The best order of 6 unequal inverse-square repellers in a quartic well

6 classical particles move on the x axis: 2 of kind A (charge q = 1, trap energy 0.25x⁴), 3 of kind B (charge q = 2, trap energy 0.5x⁴) and 1 of kind C (charge q = 3, trap energy 0.75x⁴). A pair at distance r adds qq′/r². Find the order in the ground state, and enclose its energy E₀.

Bounds, including the cost of other orders, are rounded outwards (lower ones down, upper ones up), and the closest rival's energy down and its slack up. Percentages come from the printed bounds.

In a fixed order each pair energy is convex in x′ − x, so it lies above its tangent at trial positions, a constant force 2qq′/r³. The particles then decouple. With G the net force on one from the others, minimizing qx⁴/4 − Gx gives E ≥ E_trial − Σ [qx⁴/4 − Gx + ¾(G⁴/q)^(1/3)] for that whole order. Take ABBBCA at −2.185, −1.423, −0.564, 0.313, 1.289, 2.159. For each later particle, a row gives the distance, the pair energy and the force on that particle.
A₁ | 0.762, 3.44445, 9.0406 | 1.621, 0.76114, 0.9391 | 2.498, 0.32051, 0.2566 | 3.474, 0.24858, 0.1431 | 4.344, 0.05299, 0.0244
B₂ | 0.859, 5.42093, 12.6215 | 1.736, 1.32727, 1.5291 | 2.712, 0.81578, 0.6016 | 3.582, 0.15588, 0.087
B₃ | 0.877, 5.20069, 11.8602 | 1.853, 1.74743, 1.8861 | 2.723, 0.26973, 0.1981
B₄ | 0.976, 6.29871, 12.9072 | 1.846, 0.5869, 0.6359
C₅ | 0.87, 3.96354, 9.1116
particle | G | qx³ | slack
A₁ | −10.4038 | −10.4317 | 2.7×10⁻⁵
B₂ | −5.7986 | −5.7629 | 5.2×10⁻⁵
B₃ | −0.3838 | −0.3588 | 0.00016
B₄ | 0.1028 | 0.0613 | 0.0013
C₅ | 6.4264 | 6.4251 | 5.6×10⁻⁸
A₆ | 10.057 | 10.0637 | 1.6×10⁻⁶
The rows' pair energies sum to 4.82767 + 7.71986 + 7.21785 + 6.88561 + 3.96354, and the trap adds 15.30624. The minimum for ABBBCA is therefore in [45.9192, 45.9208].

trial for ABBBCA | lower | upper | gap/E₀
equal spacing 0.9 from −2.35, matched to the equilibrium | 37.8 | 46.7 | 19%
equilibrium rounded to 0.1 | 39.4 | 46.1 | 15%
equilibrium rounded to 0.01 | 45.78 | 45.93 | 0.33%
equilibrium rounded to 0.001 | 45.9192 | 45.9208 | 0.0035%

The closest rival, ABBCBA, taken at −2.178, −1.414, −0.547, 0.444, 1.416, 2.181, has the unbalanced forces −0.003, 0.039, −0.06, 0.059, −0.049, 0.012, so it can't go below its energy less its slack, 46.079 − 0.003 = 46.076. Certifying all 30 orders (up to reflection) at their equilibria, in interval arithmetic, took 0.05 s. The table has the lowest 14 and the highest two.
rank | order | spacings | E, at least
1 | ABBBCA | 0.76, 0.86, 0.88, 0.98, 0.87 | 45.9207
2 | ABBCBA | 0.76, 0.87, 0.99, 0.97, 0.77 | 46.079
3 | ACABBB | 0.86, 0.81, 0.72, 0.86, 0.87 | 46.520
4 | ABBACB | 0.76, 0.85, 0.72, 0.82, 0.98 | 46.546
5 | ACBABB | 0.86, 0.96, 0.72, 0.71, 0.86 | 46.604
6 | AACBBB | 0.62, 0.80, 0.98, 0.87, 0.87 | 46.627
7 | ABCABB | 0.76, 0.96, 0.82, 0.72, 0.87 | 46.647
8 | ACBBAB | 0.87, 0.97, 0.87, 0.71, 0.72 | 46.690
9 | ABABCB | 0.75, 0.71, 0.71, 0.97, 0.98 | 46.732
10 | ABBCAB | 0.76, 0.86, 0.98, 0.81, 0.72 | 46.740
11 | AABBCB | 0.61, 0.71, 0.87, 0.98, 0.98 | 46.751
12 | ABACBB | 0.76, 0.71, 0.81, 0.97, 0.87 | 46.771
13 | ABCBAB | 0.76, 0.96, 0.98, 0.71, 0.72 | 46.824
14 | AABCBB | 0.61, 0.71, 0.97, 0.98, 0.88 | 46.881
29 | BBAABC | 0.85, 0.69, 0.57, 0.69, 0.94 | 47.99
30 | BAABBC | 0.70, 0.56, 0.69, 0.85, 0.95 | 48.14
The first equilibrium's energy is at most 45.9208. So 45.9207 ≤ E₀ ≤ 45.9208, and the ground state is ABBBCA. Any inequivalent order costs at least 0.15 more, about 0.33% of E₀.